Electron capture from hydrogen (n = 3) into N⁶⁺ (n = 15)

An electron in ℝ³ has H = −½Δ − 7/r_A − 1/r_B in atomic units, with A and B fixed R apart. In ξ = (r_A+r_B)/R and η = (r_B−r_A)/R, the level 16uπ of NH⁷⁺ has axial angular momentum m = 1, no node in ξ and 14 nodes in η, and 17vπ has one more in η (the names are those of the united atom). How close do their energies E come for 90 ≤ R ≤ 130?

Bounds are rounded outwards (lower ones down, upper ones up). Percentages and the tables' bounds on the gap come from the printed numbers.

A's n = 15 parabolic state with n₁ = 0, n₂ = 13 has E ≈ −0.1089 − 1/R − 585/(14R²) − 1814/R³, and B's n = 3 state with n₂ = 1 has E ≈ −1/18 − 7/R − 63/(2R²) + 63/R³. To order 1/R these uncertified curves meet at 6/(4/75) = 113, and with all their terms at 108. Their combinations have 13 + 1 = 14 or 15 nodes in η.

With E = −2p²/R², 2r_Ar_B(H−E) is the sum of X = −∂(ξ²−1)∂ + 1/(ξ²−1) + p²(ξ²−1) − 8Rξ on ξ > 1 and Y = −∂(1−η²)∂ + 1/(1−η²) + p²(1−η²) − 6Rη on |η| < 1. Both levels use X's lowest eigenvalue α, with Y's 15th or 16th β. Those never coincide, so 16uπ and 17vπ can't cross. As α + β grows with p and vanishes at a level, the level is above a trial energy exactly when α + β > 0 there. On Laguerre and Legendre series, X and Y are diagonal plus a sum of squares. Dropping the squares beyond a cut gives exact floors under α and β, and zeroing the coefficients beyond it gives ceilings.
At R = 105.64 and p = 26.41, 16uπ has α ≤ −774.84 and β ≤ 774.77, so α + β ≤ −0.07, and 17vπ has α ≥ −774.85 and β ≥ 774.95, so α + β ≥ 0.1. In Y, 697.5(1−η²) − 633.8η crests at η = −0.45 with the value 841.5, 66.7 above 16uπ's β ≈ 774.8, so the electron has to tunnel from B to A.

At 105.64, cuts at N Laguerre and L Legendre terms give:
N | L | 16uπ | 17vπ | apart by at least | time
3 | 30 | [−0.241, −0.124] | [−0.200, −0.113] | overlap | 20 ms
3 | 33 | [−0.183, −0.124] | [−0.158, −0.118] | overlap | 30 ms
3 | 36 | [−0.1324, −0.1249] | [−0.1284, −0.1231] | overlap | 30 ms
4 | 39 | [−0.12581, −0.12499] | [−0.12501, −0.12476] | overlap | 30 ms
4 | 42 | [−0.125051, −0.125023] | [−0.124985, −0.124960] | 0.000038 | 30 ms
5 | 46 | [−0.1250273, −0.1250270] | [−0.1249648, −0.1249646] | 0.0000622 | 30 ms

From 90 to 130 the two trade places. The last column has each one's probability (uncertified) of being on B's side of the crest in Y's potential.
R | 16uπ | 17vπ | gap ≤ | on B
90 | [−0.1381, −0.1380] | [−0.1312, −0.1311] | 0.0070 | 0.98, 0.05
105.3 | [−0.12524, −0.12523] | [−0.12509, −0.12508] | 0.00016 | 0.95, 0.05
105.5 | [−0.125107, −0.125106] | [−0.125022, −0.125021] | 8.6×10⁻⁵ | 0.83, 0.17
105.64 | [−0.12502709, −0.12502708] | [−0.12496466, −0.12496465] | 6.25×10⁻⁵ | 0.47, 0.53
105.75 | [−0.124982, −0.124981] | [−0.124904, −0.124903] | 7.9×10⁻⁵ | 0.18, 0.82
106 | [−0.12491, −0.12490] | [−0.12474, −0.12473] | 0.00018 | 0.03, 0.97
130 | [−0.1204, −0.1203] | [−0.1114, −0.1113] | 0.0091 | <0.01, >0.99

A table says nothing between its rows, but the product RE falls as R grows, by the virial theorem. So on a stretch [x, y] the gap is at least (y × 17vπ's floor at y − x × 16uπ's ceiling at x)/y. For instance,
on [121, 130], (121×0.1217 − 130×0.1114)/130 ≥ 0.00187;
on [115.4, 121], (115.4×0.1227 − 121×0.1158)/121 ≥ 0.00122;
on [111.9, 115.4], (111.9×0.1234 − 115.4×0.1189)/115.4 ≥ 0.000757;
on [105.66, 105.687], (105.66×0.125017 − 105.687×0.124941)/105.687 ≥ 4.40×10⁻⁵;
on [105.635, 105.66], (105.635×0.125029 − 105.66×0.124955)/105.66 ≥ 4.44×10⁻⁵;
on [105.61, 105.635], (105.61×0.125042 − 105.635×0.124968)/105.635 ≥ 4.44×10⁻⁵;
on [92.2, 97.6], (92.2×0.1358 − 97.6×0.1276)/97.6 ≥ 0.000686;
on [90, 92.2], (90×0.138 − 92.2×0.13)/92.2 ≥ 0.00470.
32 stretches prove a gap of at least 4.00×10⁻⁵, 49 stretches (1.9 s) prove 5.70×10⁻⁵, and 97 stretches (4.1 s) prove 6.15×10⁻⁵. So the least gap is in [6.15×10⁻⁵, 6.25×10⁻⁵], which fixes it to 1.6%; its top end is 0.11% of hydrogen's n = 3 binding energy.

The slopes of the two series differ by 6/R² − 20.6/R³ − 5630/R⁴ = 0.000472 at R = 106. With that, Landau–Zener theory (no bound) gives even odds of capture in one passage at the radial speed π(6.25×10⁻⁵)²/(2 ln 2 × 0.000472) = 1.9×10⁻⁵.